Which solvable potential comes closest to a Martin-type power law for charmonium?

In the continuum in three dimensions, H = −0.625∇² + V(r), in GeV and GeV⁻¹, for two quarks of mass 1.6, with V(r) = 7r^(1/10) − 8. With n radial nodes, bound the levels (n = 0, ℓ = 1), (n = 1, ℓ = 0), (n = 0, ℓ = 2) and (n = 1, ℓ = 1) by pointwise comparison with solvable potentials. Errors, in brackets, are relative to the kinetic energy.

Bounds are rounded outwards (lower ones down, upper ones up). Errors and the gap come from the printed numbers.

Let U be V plus the centrifugal term. If U − W ≥ c everywhere, min–max puts each level above c plus W's level, and U − W ≤ c puts it below. Each c is proved in interval arithmetic, for rounded parameters. Only some of the forms tried are listed. On each side the last is the best, leaving aside any that barely improves on a simpler one. Errors are measured from the middle of the node count's interval.

For n = 0, ℓ = 1, U = 7r^(1/10) − 8 + 1.25/r², and a validated node count gives 0.15590 < E < 0.15591, with a kinetic energy near 0.388.
- The Coulomb form, W = 0.625[s(s − 1)/r² − b/r], has the level 0.625[−b²/(2n + 2s)²]. With s = 2 and b = 3.14: W = 1.25/r² − 1.9625/r and U − W ≥ 0.4565, tightest at r ≈ 2.6. Adding 0.625[−(3.14/4)²] ≈ −0.3851 gives E ≥ 0.071 (22%).
- The Pöschl–Teller form, W = 0.625[α²s(s − 1)/sinh²(αr) − α²b(b + 1) sech²(αr)], has the level 0.625[−α²(b − s − 2n)²] if b > s + 2n. With α = 0.28, s = 1.72 and b = 4.36: W = 0.0606816/sinh²(0.28r) − 1.1451104 sech²(0.28r) and U − W ≥ 0.4845, tightest at r ≈ 1.6 and 3.8. Adding 0.625[−(0.28·2.64)²] ≈ −0.34151 gives E ≥ 0.142 (3.6%).
- From below, the search found no gain from moving s away from 2 in the Coulomb form.
- The oscillator form, W = 0.625[s(s − 1)/r² + b²r²], has the level 0.625[b(4n + 2s + 1)]. With s = 2 and b = 0.248: W = 1.25/r² + 0.03844r² and U − W ≤ −0.5301, tightest at r ≈ 3.2. Adding 0.625[0.248·5] ≈ 0.7750 gives E ≤ 0.245 (23%).
- The trigonometric Rosen–Morse form, W = 0.625[s(s − 1)α²/sin²(αr) − bα cot(αr)], has the level 0.625[−b²/(2n + 2s)² + α²(n + s)²] inside a wall at π/α. With α = 0.28, s = 2.48 and b = 3.69: W = 0.1798496/sin²(0.28r) − 0.64575 cot(0.28r) and U − W ≤ 0.21028, tightest at r ≈ 1.6 and 3.9. Adding 0.625[0.6944² − (3.69/4.96)²] ≈ −0.04455 gives E ≤ 0.1658 (2.6%).
- From above, the search found no gain from moving s away from 2 in the oscillator form.
The gap is 6.1%. This is how far the two best curves lie from U:
r | 1.1 | 1.9 | 2.9 | 4.2 | 5.7
probability inside r | 2% | 16% | 50% | 85% | 98%
Pöschl–Teller, below | 0.0388 | 0.0041 | 0.0063 | 0.0018 | 0.0475
trigonometric Rosen–Morse, above | 0.0373 | 0.0019 | 0.0045 | 0.0012 | 0.0373

For n = 1, ℓ = 0, U = 7r^(1/10) − 8, and a validated node count gives 0.3272 < E < 0.3273, with a kinetic energy near 0.397.
- Coulomb, with s = 1 and b = 3.13: W = −1.95625/r and U − W ≥ 0.454, tightest at r ≈ 2.5. Adding 0.625[−(3.13/4)²] ≈ −0.3827 gives E ≥ 0.071 (65%).
- Pöschl–Teller, with α = 0.33, s = 0.82 and b = 4.36: W = −0.010046025/sinh²(0.33r) − 1.5905934 sech²(0.33r) and U − W ≥ 0.4335, tightest at r ≈ 0.58 and 4.4. Adding 0.625[−(0.33·1.54)²] ≈ −0.1614 gives E ≥ 0.272 (14%).
- Oscillator, with s = 1 and b = 0.186: W = 0.0216225r² and U − W ≤ −0.3005, tightest at r ≈ 4.3. Adding 0.625[0.186·7] ≈ 0.8138 gives E ≤ 0.514 (47%).
- Trigonometric Rosen–Morse, with α = 0.31, s = 1.52 and b = 2.78: W = 0.0474734/sin²(0.31r) − 0.538625 cot(0.31r) and U − W ≤ 0.1861, tightest at r ≈ 0.81 and 4.9. Adding 0.625[0.7812² − (2.78/5.04)²] ≈ 0.1913 gives E ≤ 0.378 (13%).

For n = 0, ℓ = 2, U = 7r^(1/10) − 8 + 3.75/r², and a validated node count gives 0.44817 < E < 0.44818, with a kinetic energy near 0.402.
- Coulomb, with s = 3 and b = 4.82: W = 3.75/r² − 3.0125/r and U − W ≥ 0.7924, tightest at r ≈ 3.8. Adding 0.625[−(4.82/6)²] ≈ −0.4033 gives E ≥ 0.389 (15%).
- Pöschl–Teller, with α = 0.19, s = 2.58 and b = 6.64: W = 0.091973775/sinh²(0.19r) − 1.1445866 sech²(0.19r) and U − W ≥ 0.81404, tightest at r ≈ 2.6 and 5.3. Adding 0.625[−(0.19·4.06)²] ≈ −0.37191 gives E ≥ 0.4421 (1.5%).
- Oscillator, with s = 3 and b = 0.186: W = 3.75/r² + 0.0216225r² and U − W ≤ −0.3005, tightest at r ≈ 4.3. Adding 0.625[0.186·7] ≈ 0.8138 gives E ≤ 0.514 (16%).
- Trigonometric Rosen–Morse, with α = 0.2, s = 3.63 and b = 5.4: W = 0.2386725/sin²(0.2r) − 0.675 cot(0.2r) and U − W ≤ 0.4689, tightest at r ≈ 2.5 and 5.1. Adding 0.625[0.726² − (5.4/7.26)²] ≈ −0.01635 gives E ≤ 0.4526 (1.1%).

For n = 1, ℓ = 1, U = 7r^(1/10) − 8 + 1.25/r², and a validated node count gives 0.5671 < E < 0.5672, with a kinetic energy near 0.408.
- Coulomb, with s = 2 and b = 4.82: W = 1.25/r² − 3.0125/r and U − W ≥ 0.7924, tightest at r ≈ 3.8. Adding 0.625[−(4.82/6)²] ≈ −0.4033 gives E ≥ 0.389 (44%).
- Pöschl–Teller, with α = 0.21, s = 1.69 and b = 6.57: W = 0.03214063125/sinh²(0.21r) − 1.37081818125 sech²(0.21r) and U − W ≥ 0.774, tightest at r ≈ 1.4 and 6.0. Adding 0.625[−(0.21·2.88)²] ≈ −0.2286 gives E ≥ 0.545 (5.4%).
- Oscillator, with s = 2 and b = 0.146: W = 1.25/r² + 0.0133225r² and U − W ≤ −0.1017, tightest at r ≈ 5.6. Adding 0.625[0.146·9] ≈ 0.8213 gives E ≤ 0.720 (37%).
- Trigonometric Rosen–Morse, with α = 0.21, s = 2.67 and b = 4.73: W = 0.12289843125/sin²(0.21r) − 0.6208125 cot(0.21r) and U − W ≤ 0.4725, tightest at r ≈ 1.6 and 6.2. Adding 0.625[0.7707² − (4.73/7.34)²] ≈ 0.1117 gives E ≤ 0.585 (4.4%).

By these comparisons, the step from (n = 0, ℓ = 1) up to (n = 1, ℓ = 0) is between 0.10 and 0.24, which proves their order.